Certifying the spin gap of an 11-site piece of the triangular lattice in the Hubbard model

The sites, with one orbital each, lie on a triangular grid:

 1   2   3
   4   5   6
     7   8   9  10
              11

The 19 nearest-neighbour bonds are 1–2–3, 4–5–6, 7–8–9–10–11, 1–4, 2–4, 2–5, 3–5, 3–6, 4–7, 5–7, 5–8, 6–8, 6–9 and 9–11. The Hamiltonian is H = −t Σ hᵢⱼ + U Σ nᵢ↑nᵢ↓, where hᵢⱼ = Σσ (c†ᵢσ cⱼσ + h.c.) hops along a bond. Here t = 1 and U = 8, so energies are in units of t.

For 10 electrons in this finite lattice model, E(S) is the lowest energy with total spin S. Which spin lies lowest, and by how much?

Bounds are rounded outwards (lower ones down, upper ones up). Gaps and ratios come from the rounded numbers.

The one-electron levels are −3.922, −2.395, −1.414, −1, 0, 1 (twice), 1.218, 1.414, 2 and 2.098, so 10 free electrons close a shell below a gap of 1.000. The table has the first four of the six possible spins.

S | multiplets | free electrons | E(S) ≤ (Lanczos vector)
0 | 60,984 | −17.46 | −7.480
1 | 98,010 | −16.46 | −7.226
2 | 45,375 | −14.46 | −6.696
3 | 8,470 | −11.83 | −5.842

The trial states suggest Δ = E(1) − E(0) ≈ 0.254, but a positive lower bound on Δ needs a lower bound on E(1) above −7.480. We minimize ⟨H⟩ over moments for which ⟨A†B⟩ is a positive semidefinite matrix, and verify the dual solution in interval arithmetic. The sector enters as ⟨A†Z⟩ = 0 for Z = Σnᵢ − 10 and the total Sᶻ − S and S⁺, which annihilate a multiplet's top state. Moments are averaged over the four permutations of the sites that preserve H. Rung 0 draws A and B from 1, cᵢσ, nᵢ, nᵢ↑nᵢ↓, cᵢ↑cᵢ↓ and the spins Sᵢ, and each later rung adds a family, all together with adjoints, spin-rotated images and i ↔ j.

rung | added | moments | seconds | E(0) ≥ | E(1) ≥ | Δ ≥ | Δ ≤
0 | – | 206 and 373 | 0.2 | −17.389 | −16.461 | −8.981 | 10.163
1 | nᵢ↓cᵢ↑ on the 11 sites | 286 and 533 | 0.3 | −9.552 | −9.298 | −1.818 | 2.326
2 | Sᶻᵢcⱼ↑ + S⁻ᵢcⱼ↓ on the 19 bonds | 830 and 1696 | 3.9 | −8.345 | −8.153 | −0.673 | 1.119
3 | Sᶻᵢcₖ↑ + S⁻ᵢcₖ↓ on the 19 pairs i, k two bonds apart | 1774 and 3831 | 26 | −8.108 | −7.930 | −0.450 | 0.882

No rung proves Δ > 0: the last leaves 0.704 between the bounds on E(1), which is 2.8 times the expected gap. The differences of each rung's two lower bounds, 0.254, 0.192 and 0.178 from rung 1 on, are only estimates. At rung 2, a rotation-invariant mixture with only ⟨S²⟩ ≥ 2 has 830 moments and gives E(1) ≥ −8.398, a loss of 0.245. Keeping Sᶻ = 1 but dropping the condition on S⁺ gives −8.199, a loss of 0.046.

Some uncertified moments at rung 3, beside the symmetry-averaged trial states', are:

moment | S = 0, optimum | S = 0, trial | S = 1, optimum | S = 1, trial
⟨Sᶻ₁⟩ | 0.000 | 0.000 | 0.181 | 0.376
⟨Sᶻ₂⟩ | 0.000 | 0.000 | 0.055 | −0.060
⟨Sᶻ₃⟩ | 0.000 | 0.000 | 0.064 | 0.011
⟨Sᶻ₅⟩ | 0.000 | 0.000 | 0.011 | 0.023
⟨Sᶻ₆⟩ | 0.000 | 0.000 | 0.105 | 0.073
⟨Sᶻ₉⟩ | 0.000 | 0.000 | 0.015 | −0.180
⟨Sᶻ₁₀⟩ | 0.000 | 0.000 | 0.173 | 0.367
⟨h₁₂⟩ | 0.670 | 0.600 | 0.621 | 0.485
⟨h₂₃⟩ | 0.659 | 0.673 | 0.652 | 0.678
⟨h₂₄⟩ | 0.563 | 0.588 | 0.518 | 0.652
⟨h₂₅⟩ | 0.471 | 0.429 | 0.506 | 0.558
⟨h₃₅⟩ | 0.696 | 0.710 | 0.670 | 0.680
⟨h₃₆⟩ | 0.653 | 0.629 | 0.638 | 0.661
⟨h₅₆⟩ | 0.484 | 0.455 | 0.505 | 0.554
⟨h₆₈⟩ | 0.624 | 0.708 | 0.566 | 0.674
electrons per orbital at 0.000 | 1.249 | 1.308 | 1.139 | 0.944
electrons per orbital at 1.000 | 0.519 | 0.434 | 0.622 | 0.709
electrons per orbital at 1.218 | 0.445 | 0.471 | 0.470 | 0.528
electrons per orbital at 1.414 | 0.391 | 0.465 | 0.383 | 0.403

For other values of U the first rungs give these lower bounds on Δ.

U | E(0) ≤ | E(1) ≤ | difference | rung 1 | rung 2
−8 | −45.504 | −40.897 | 4.607 | 2.339 | 2.620
−2 | −22.754 | −21.375 | 1.379 | 0.750 | 0.869
1 | −15.290 | −14.438 | 0.852 | 0.649 | 0.758
2 | −13.425 | −12.688 | 0.737 | 0.086 | 0.449
4 | −10.551 | −10.016 | 0.535 | −0.940 | −0.118
16 | −5.459 | −5.363 | 0.096 | −1.833 | −0.760